One electron on the bare nuclei of C₅H₆O (SMILES C#CC(=C)OC)

The 12 nuclei of C₅H₆O are fixed by this idealized Z-matrix, in bohr and degrees:
C1
C2 C1 2.25
C3 C2 2.7 C1 180
C4 C3 2.55 C2 119
O5 C3 2.6 C2 115 C4 180
C6 O5 2.7 C3 118 C2 180
H7 C1 2 C2 180
H8 C4 2.05 C3 121 C2 0
H9 C4 2.05 C3 123 C2 180
H10 C6 2.05 O5 108 C3 180
H11 C6 2.05 O5 111 C3 60
H12 C6 2.05 O5 111 C3 −60
One nonrelativistic electron in ℝ³ has H = −½Δ − Σ Zᵢ/rᵢ in atomic units. We enclose the deepest levels of this ion, C₅H₆O⁴³⁺.

Bounds are rounded outwards (lower ones down, upper ones up). Percentages come from the printed numbers.

Near a nucleus Z, the other 11 attract by Φ + U₁ + U₂ + …, where the multipole Uₗ has the angular mean square (Mₗrˡ)²/(2l+1), so M₁ is the field. Its 1s level should be near e = −Z²/2 − Φ. Distances are shown rounded, but all sums use them unrounded.
C1: Φ = 6/2.25 + 6/4.95 + 6/6.58 + 8/6.49 + 6/9.09 + 1/2 + 1/6.53 + 1/8.57 + 1/10.3 + 2×1/9.80 ≈ 7.754, so e ≈ −25.754. The fields, 1.2 from C2, 0.25 from H7, 0.24 from C3, 0.19 from O5 and 7 more, combine to M₁ = 1.62; M₂ = 0.755 and M₃ = 0.188.
C2: Φ = 6/2.25 + 6/2.7 + 6/4.52 + 8/4.47 + 6/6.96 + 1/4.25 + 1/4.95 + 1/6.43 + 1/8.33 + 2×1/7.63 ≈ 9.842, so e ≈ −27.842. The fields, 1.2 from C1, 0.82 from C3, 0.40 from O5, 0.29 from C4 and 7 more, combine to M₁ = 0.394; M₂ = 0.962 and M₃ = 0.114.
C3: Φ = 6/4.95 + 6/2.7 + 6/2.55 + 8/2.6 + 6/4.54 + 1/6.95 + 1/4.01 + 1/4.05 + 1/6.23 + 2×1/5.12 ≈ 11.376, so e ≈ −29.376. The fields, 1.2 from O5, 0.92 from C4, 0.82 from C2, 0.29 from C6 and 7 more, combine to M₁ = 0.441; M₂ = 0.653 and M₃ = 0.348.
C4: Φ = 6/6.58 + 6/4.52 + 6/2.55 + 8/4.59 + 6/5.38 + 1/8.48 + 2×1/2.05 + 1/7.39 + 2×1/5.33 ≈ 9.055, so e ≈ −27.055. The fields, 0.92 from C3, 0.38 from O5, 0.29 from C2, 0.24 from H8 and 7 more, combine to M₁ = 1.53; M₂ = 0.491 and M₃ = 0.206.
O5: Φ = 6/6.49 + 6/4.47 + 6/2.6 + 6/4.59 + 6/2.7 + 1/8.39 + 1/6.42 + 1/5.21 + 1/3.86 + 2×1/3.93 ≈ 9.338, so e ≈ −41.338. The fields, 0.89 from C3, 0.82 from C6, 0.30 from C2, 0.28 from C4 and 7 more, combine to M₁ = 1.33; M₂ = 0.533 and M₃ = 0.213.
C6: Φ = 6/9.09 + 6/6.96 + 6/4.54 + 6/5.38 + 8/2.7 + 1/11.0 + 1/7.43 + 1/4.90 + 3×1/2.05 ≈ 8.814, so e ≈ −26.814. The fields, 1.1 from O5, 0.29 from C3, 0.24 from H10, 0.24 from H11 and 7 more, combine to M₁ = 1.49; M₂ = 0.363 and M₃ = 0.249.

Cutting space into disjoint balls and their exterior, with Neumann conditions, lowers every level. For a nucleus alone in a ball of radius d, the slopes of hydrogen's regular s and p solutions at Zd give floors, in units of Z²: O (d = 0.7) has its first two levels above −0.503×64 and −0.181×64; C (d = 0.9) has its first two levels above −0.504×36 and −0.183×36; H (d = 0.6) has no level under −2.557. In O5's ball the others attract by at most Σ Z/(distance − 0.7) ≈ 6/5.79 + 6/3.77 + 6/1.9 + 6/3.89 + 6/2 + 1/7.69 + 1/5.72 + 1/4.51 + 1/3.16 + 2×1/3.23, which rounds up to 11.8. The exterior's potential is harmonic, so it is lowest on some ball's surface. For each ball, here are that attraction, the floors under its first two levels, and the floor under the potential on its surface.
ball | others | first | second | surface
C1 | 10.7 | −28.9 | −17.3 | −17.4
C2 | 13.9 | −32.1 | −20.5 | −20.6
C3 | 16.3 | −34.5 | −22.9 | −23.0
C4 | 12.4 | −30.6 | −19.0 | −19.1
O5 | 11.8 | −44.0 | −23.4 | −23.3
C6 | 12.3 | −30.5 | −18.9 | −19.0
H9 (the worst H) | 12.0 | −14.6 | – | −13.7
So at most 6 levels lie under ρ = −23.4, set by O5's second level, and the ground energy is at least −44, against −968 for the united atom.

With that count, Temple's lower bound lies about σ²/(−23.4 − e) under the energy of a trial function with variance σ². A plain 1s has σ² ≈ M₁²/Z² + 9M₂²/2Z⁴ + 45M₃²/Z⁶. The factor 1 + Σ Uₗ(1/(lZ²) + r/((l+1)Z)), over l ≤ L, cancels those multipoles and gains about 9M₁²/4Z⁴ + 15M₂²/2Z⁶ + 525M₃²/8Z⁸.
C1: σ² ≈ 1.62²/36 + 0.755²/288 + 0.188²/1037 ≈ 0.075, and with every remainder bounded it is at most 0.076, costing 0.076/2.35 = 0.032. Polarizing gains 0.0046 + 9.2×10⁻⁵ + 1.4×10⁻⁶, and leaves σ² ≤ 0.0031, 0.00035, 0.00027 for L = 1, 2, 3.
C2: σ² ≈ 0.394²/36 + 0.962²/288 + 0.114²/1037 ≈ 0.0075, and with every remainder bounded it is at most 0.0077, costing 0.0077/4.44 = 0.0017. Polarizing gains 0.00027 + 0.00015 + 5.1×10⁻⁷, and leaves σ² ≤ 0.0034, 4.0×10⁻⁵, 3.3×10⁻⁵ for L = 1, 2, 3.
C3: σ² ≈ 0.441²/36 + 0.653²/288 + 0.348²/1037 ≈ 0.0070, and with every remainder bounded it is at most 0.0072, costing 0.0072/5.98 = 0.0012. Polarizing gains 0.00034 + 6.9×10⁻⁵ + 4.7×10⁻⁶, and leaves σ² ≤ 0.0017, 0.00016, 1.4×10⁻⁵ for L = 1, 2, 3.
C4: σ² ≈ 1.53²/36 + 0.491²/288 + 0.206²/1037 ≈ 0.066, and with every remainder bounded it is at most 0.067, costing 0.067/3.66 = 0.018. Polarizing gains 0.0041 + 3.9×10⁻⁵ + 1.7×10⁻⁶, and leaves σ² ≤ 0.0015, 0.00024, 0.00018 for L = 1, 2, 3.
O5: σ² ≈ 1.33²/64 + 0.533²/910 + 0.213²/5825 ≈ 0.028, and with every remainder bounded it is at most 0.028, costing 0.028/17.9 = 0.0016. Polarizing gains 0.00097 + 8.1×10⁻⁶ + 1.8×10⁻⁷, and leaves σ² ≤ 0.00034, 1.8×10⁻⁵, 7.6×10⁻⁶ for L = 1, 2, 3.
C6: σ² ≈ 1.49²/36 + 0.363²/288 + 0.249²/1037 ≈ 0.062, and with every remainder bounded it is at most 0.063, costing 0.063/3.41 = 0.018. Polarizing gains 0.0039 + 2.1×10⁻⁵ + 2.4×10⁻⁶, and leaves σ² ≤ 0.0011, 0.00025, 0.00017 for L = 1, 2, 3.

Lehmann's method treats the 6 functions together: if (H−λ)(H−ρ) is negative on the span of m of them, m levels lie between λ and ρ. Terms between sites are bounded by Cauchy–Schwarz. This and Ritz's upper bounds take 0.8 s of interval arithmetic. The table has each level's enclosure without polarization, its widths before rounding as L grows, and the best enclosure.
level | near | L=0 | widths at L=1, 2, 3 | best | width/Φ
1 | O5 | [−41.3400, −41.3384] | 2×10⁻⁵, 9×10⁻⁷, 4×10⁻⁷ | [−41.3394072, −41.3394067] | 5×10⁻⁶%
2 | C3 | [−29.3775, −29.3762] | 0.0003, 3×10⁻⁵, 3×10⁻⁶ | [−29.376650, −29.376646] | 4×10⁻⁵%
3 | C2 | [−27.8435, −27.8416] | 0.0008, 1×10⁻⁵, 9×10⁻⁶ | [−27.842104, −27.842094] | 0.0001%
4 | C4 | [−27.074, −27.054] | 0.0004, 6×10⁻⁵, 4×10⁻⁵ | [−27.05907, −27.05902] | 0.0006%
5 | C6 | [−26.833, −26.814] | 0.0003, 7×10⁻⁵, 4×10⁻⁵ | [−26.81845, −26.81839] | 0.0007%
6 | C1 | [−25.787, −25.754] | 0.001, 0.0001, 0.0001 | [−25.7591, −25.7589] | 0.003%

The C levels spread over at least 3.61, from C3 up to C1. To more digits C1's e is in [−25.7542362, −25.7542361], so level 6 lies between 0.00466 and 0.00487 below it. The balls' −44 was 6.4% too low.